A one-dimensional cluster A₂BC with contact forces

The real line holds two bosons A of mass 4, one particle B of mass 1 and one particle C of mass 1. H = Σpᵢ²/2mᵢ + Σgᵢⱼδ(xᵢ − xⱼ) over six pairs (ħ = 1), where g(AA) = −4, g(AB) = −3, g(AC) = −2 and g(BC) = −3. Is A₂BC stable, and where is the bottom E of its spectrum?

Decimal bounds, including those on the margin of stability, are rounded outwards (lower ones down, upper ones up). Percentages come from the printed bounds.

A pair of reduced mass μ has the cusp exp(−κ|x|), with κ = −μg: κ(AA) = 4 × 2 = 8, κ(AB) = 3 × 4/5 = 12/5, κ(AC) = 2 × 4/5 = 8/5 and κ(BC) = 3 × 1/2 = 3/2. So A₂ is bound at −½ × 8 × 4 = −16, AB is bound at −½ × 12/5 × 3 = −18/5, AC is bound at −½ × 8/5 × 2 = −8/5 and BC is bound at −½ × 3/2 × 3 = −9/4.

Hall–Post: the internal kinetic energy is the sum of the pairs' relative ones with weights (mᵢ + mⱼ)/10, and each weight divides that pair's energy. That gives E ≥ −16/(4/5) − 2 × (18/5)/(1/2) − 2 × (8/5)/(1/2) − (9/4)/(1/5) = −1041/20 = −52.0500.

Barta: E is at least the least Hψ/ψ of any positive ψ. The product ψ of the six cusps cancels every δ, and decays in each gap at the rate a = Σκ of the pairs spanning it. With vᵢ = −∂ᵢ ln ψ/mᵢ, the six orderings up to reflection have
ordering | a | v | Hψ/ψ = −Σ½mv² | probability, rounded to sum to 1
AABC | 12, 8, 47/10 | −3, 1, 33/10, 47/10 | −18 − 2 − 1089/200 − 2209/200 = −3649/100 | 0.2415
AACB | 12, 8, 63/10 | −3, 1, 17/10, 63/10 | −18 − 2 − 289/200 − 3969/200 = −4129/100 | 0.1801
ABAC | 12, 27/2, 47/10 | −3, −3/2, 11/5, 47/10 | −18 − 9/8 − 242/25 − 2209/200 = −797/20 | 0.1431
ABCA | 12, 27/2, 12 | −3, −3/2, 3/2, 3 | −18 − 9/8 − 9/8 − 18 = −153/4 | 0.0560
ACAB | 12, 27/2, 63/10 | −3, −3/2, 9/5, 63/10 | −18 − 9/8 − 162/25 − 3969/200 = −909/20 | 0.1068
BAAC | 63/10, 27/2, 47/10 | −63/10, −9/5, 11/5, 47/10 | −3969/200 − 162/25 − 242/25 − 2209/200 = −941/20 | 0.2725
The least value, in BAAC, proves E ≥ −941/20 = −47.0500. The probabilities go as 1/Πa, and averaging with their unrounded values gives E ≤ −735627/17612 ≤ −41.7685.

The v need not be a gradient. Squaring ∂ᵢ + mᵢvᵢ proves E ≥ −max Σ½mv² whenever the separation speeds of two neighbours, before and after their exchange, add up to at least −2g: 8 for AA, 6 for AB, 4 for AC and 6 for BC. The optimum rounds to this, with v reversed and negated in mirror images.
ordering | v | Σ½mv²
AABC | −3.12, 0.88, 3.63, 5.36 | 41.97085
AACB | −3.04, 0.96, 2, 6.27 | 41.98285
ABAC | −3.17, −1.02, 2.23, 4.78 | 41.988
ABCA | −3.19, −1.34, 1.66, 3.11 | 41.972
ACAB | −2.96, −1.19, 1.77, 5.92 | 42.02025
BAAC | −5.69, −1.84, 2.16, 4.39 | 41.9265
In BAAC, for instance, BA has 3.85 + 2.15 = 6 with ABAC, AA has 2 × 4 = 8 and AC has 2.23 + 1.77 = 4 with BACA. Hence E ≥ −42.02025.

For an upper bound, let the rate in a gap depend freely on the two groups that it separates: a = 12.2 for A–ABC, 6 for B–A₂C, 4.8 for C–A₂B, 8.3 for A₂–BC and 13.4 for AB–AC.
ordering | probability, rounded to sum to 1 | v | Σ½mv² | contacts Σga
AABC | 0.2263 | −3.05, 0.975, 3.5, 4.8 | 38.15 | −48.8 − 24.9 − 14.4 = −88.1
AACB | 0.1811 | −3.05, 0.975, 2.3, 6 | 41.15 | −48.8 − 16.6 − 18 = −83.4
ABAC | 0.1402 | −3.05, −1.2, 2.15, 4.8 | 40.09 | −36.6 − 40.2 − 9.6 = −86.4
ABCA | 0.0552 | −3.05, −1.2, 1.2, 3.05 | 38.65 | −36.6 − 40.2 − 24.4 = −101.2
ACAB | 0.1121 | −3.05, −1.2, 1.85, 6 | 44.17 | −24.4 − 26.8 − 18 = −69.2
BAAC | 0.2851 | −6, −1.85, 2.15, 4.8 | 45.61 | −18 − 53.6 − 9.6 = −81.2
The unrounded entries give E ≤ −41.8513, and sums of 3, 8 and 24 such functions, with identical particles told apart and then symmetrized, give −41.8681, −41.8968 and −41.9003 (0.98 s).

Against E ≤ −41.9003, relative gaps are 24% for Hall–Post, 12% for Barta and 0.16% for the unrounded v, whose bound is −41.9675 (70 ms). Uncertified, the optimum's multipliers (and the trial state) give probability 0.306 (0.295) to BAAC, 0.210 (0.220) to AABC and 0.179 (0.178) to AACB, the trial state's three likeliest orderings, while ⟨δ⟩ is 8.79 (8.81) for AA, 4.30 (4.28) for AB, 3.49 (3.51) for AC and 2.99 (2.94) for BC.

The same bound on the fragments gives thresholds of at least −28.6062 for C + A₂B, at least −21.9461 for B + A₂C, −73/4 for A₂ + BC, at least −9.9487 for A + ABC and −26/5 for AB + AC. So A₂BC is stable, by at least 13.2941, or about 32% of |E|.